Temple's bound for H₇⁶⁺ as a piece of the body-centred cubic lattice

Nuclei 1–7, each of charge 1, are fixed at (0,1,0), (0,1,2), (1,0,1), (2,1,0), (2,3,0), (2,3,2) and (3,2,1), in units of 3/√3. An electron in ℝ³, at distances r₁, …, r₇ from them, has H = −½Δ − 1/r₁ − … − 1/r₇ in atomic units. We enclose its ground energy E from a trial function's mean ⟨H⟩ and variance σ².

Bounds are rounded outwards (lower ones down, upper ones up), and gaps come from the printed numbers. Each basis's ⟨H⟩ and Eckart's numerator are rounded up, and ρ and Eckart's denominator down.

The point group Cs makes the sites within {1,5}, {2,6} and {3,7} equivalent. The distances, which the sums use unrounded, are
site | to 1 | to 2 | to 3 | to 4 | to 5 | to 6 | to 7 | others' charge/distance, summed | ⟨H⟩ in its 1s orbital
1 | 0 | 3.46 | 3 | 3.46 | 4.90 | 6 | 5.74 | 1.46 | −1.95
2 | 3.46 | 0 | 3 | 4.90 | 6 | 4.90 | 5.74 | 1.37 | −1.87
3 | 3 | 3 | 0 | 3 | 5.74 | 5.74 | 4.90 | 1.55 | −2.04
4 | 3.46 | 4.90 | 3 | 0 | 3.46 | 4.90 | 3 | 1.65 | −2.14

The ground state has no node, so the group leaves it unchanged, and all trial functions below are invariant too. If ρ is at most the next level of that symmetry, then ⟨(H−E)(H−ρ)⟩ ≥ 0, so E ≥ ⟨H⟩ − σ²/(ρ − ⟨H⟩) once ⟨H⟩ < ρ. Birman–Schwinger with N Sturmian shells on each of the 7 sites and a bounded tail certifies these floors under the first three such levels:
N | lowest | second | third | time
2 | −4.51 | −4.51 | −4.50 | 20 ms
4 | −2.61 | −2.50 | −2.47 | 40 ms
6 | −2.35 | −2.10 | −2.03 | 0.1 s
8 | −2.32 | −2.03 | −1.95 | 0.7 s
10 | −2.308 | −2.014 | −1.922 | 3.3 s
So take ρ = −2.02.

As a first trial function u, add up
3e^(−0.8rᵢ²) for i = 1,5;
2e^(−0.8rᵢ²) for i = 2,6;
e^(−0.1rᵢ²) + 5e^(−0.8rᵢ²) for i = 3,7;
2e^(−0.1r₄²) + 10e^(−0.8r₄²).
With T = −½Δ and V = T − H, normalized u has ⟨T⟩ = 0.380, ⟨V⟩ = 2.545, ‖Tu‖² = 0.605, 2⟨Tu,Vu⟩ = 2.773 and ⟨V²⟩ = 7.278. So ⟨H⟩ is in [−2.165, −2.164] and σ² = ‖Hu‖² − ⟨H⟩² ≈ 0.605 − 2.773 + 7.278 − 4.685, from unrounded integrals, is at most 0.426, which gives E ≥ −2.165 − 0.426/0.144 ≥ −5.13.

Now give each site Gaussians with exponents 0.02×2.5ʲ, j = 0–31 for s, 1–10 for p, 1–6 for d and 2–4 for f, and keep their combinations of that symmetry; the interval integrals take 16 s. Temple uses the Ritz vector, and Lehmann's bound is Temple's maximized over the basis, which grows in j or in angular momentum, whichever gives the smaller σ². The split is the percentage of σ² within 0.12 of a site, from 0.12 to 1.2, and beyond 1.2 (uncertified).
basis | size | ⟨H⟩ | σ² ≤ | split | Temple | Lehmann | its gap/(−E)
s, j≤3 | 16 | −2.193 | 0.306 | 30/49/21 | −3.97 | −3.86 | 72%
sp, j≤3 | 49 | −2.252 | 0.222 | 35/54/11 | −3.21 | −3.07 | 36%
sp, j≤6 | 94 | −2.294 | 0.164 | 83/14/3 | −2.90 | −2.75 | 20%
sp, j≤10 | 154 | −2.296 | 0.0380 | 84/3/13 | −2.44 | −2.43 | 5.8%
sp, j≤15 | 174 | −2.2963 | 0.00921 | 37/7/56 | −2.330 | −2.327 | 1.3%
spd, j≤15 | 282 | −2.2997 | 0.00364 | 92/1/7 | −2.313 | −2.313 | 0.58%
spd, j≤20 | 302 | −2.29979 | 0.000628 | 54/8/38 | −2.3021 | −2.3019 | 0.092%
spd, j≤25 | 322 | −2.29979 | 0.000330 | 12/15/73 | −2.3010 | −2.3009 | 0.048%
spdf, j≤25 | 397 | −2.299872 | 5.98×10⁻⁵ | 60/12/28 | −2.30009 | −2.30007 | 0.0086%
spdf, j≤31 | 421 | −2.2998728 | 2.76×10⁻⁵ | 13/26/61 | −2.299972 | −2.299951 | 0.0034%
In the last row Temple's bound is 2.76×10⁻⁵/0.280 ≈ 9.9×10⁻⁵ under ⟨H⟩, and beats the Sturmian floor −2.308.

Raising the top exponent from 18626 to 1.8×10⁶ divides σ² by 5.8 and lifts Temple's bound by 0.011, while the unrounded ⟨H⟩ moves by 7×10⁻⁹. A missing cusp costs variance in proportion to (charge × ψ)² at the site. The best ψ has |ψ| = 0.13 at {1,5}, |ψ| = 0.068 at {2,6}, |ψ| = 0.20 at {3,7} and |ψ| = 0.36 at {4}, which, counting every site, predicts shares of 13%, 4%, 32% and 51%; within 0.12 of the sites, the row spd, j≤15 has 13%, 4%, 33% and 50%.

Leaving out some of the 421 functions moves the two unrounded bounds as follows:
left out | ⟨H⟩ rises by | Lehmann falls by
j>10 | 6.2×10⁻⁶ | 0.099
exponents up to 0.05 | 4.6×10⁻⁷ | 3.0×10⁻⁶
p | 0.0023 | 0.025
d | 0.0018 | 0.0087
f | 8.0×10⁻⁵ | 0.00075
those on {1,5} | 0.0063 | 0.014
those on {2,6} | 0.0018 | 0.0022
those on {3,7} | 0.016 | 0.038
those on {4} | 0.023 | 0.018

The second level's floor from N = 4, −2.50, is under E itself and can't serve as ρ. With ρ = −2.1 from N = 6, Temple's last gap would be 0.00014 in place of 9.9×10⁻⁵. Ignoring symmetry, ρ couldn't exceed the first excited level, about −2.143 (uncertified), which would widen the gap at least 1.7-fold. Lehmann's method with two levels under ρ = −1.93 gives E ≥ −2.299932. Its floor for the second level of this symmetry, with the second Ritz value, puts that level in [−1.99907, −1.99869], which is [0.30080, 0.30125] above E. By Eckart's inequality, at most (⟨H⟩ − E)/(ρ − E) ≤ 6.0×10⁻⁵/0.279 ≤ 0.00022 of the last Ritz vector's squared norm lies outside the true state. Altogether −2.299932 ≤ E ≤ −2.2998728.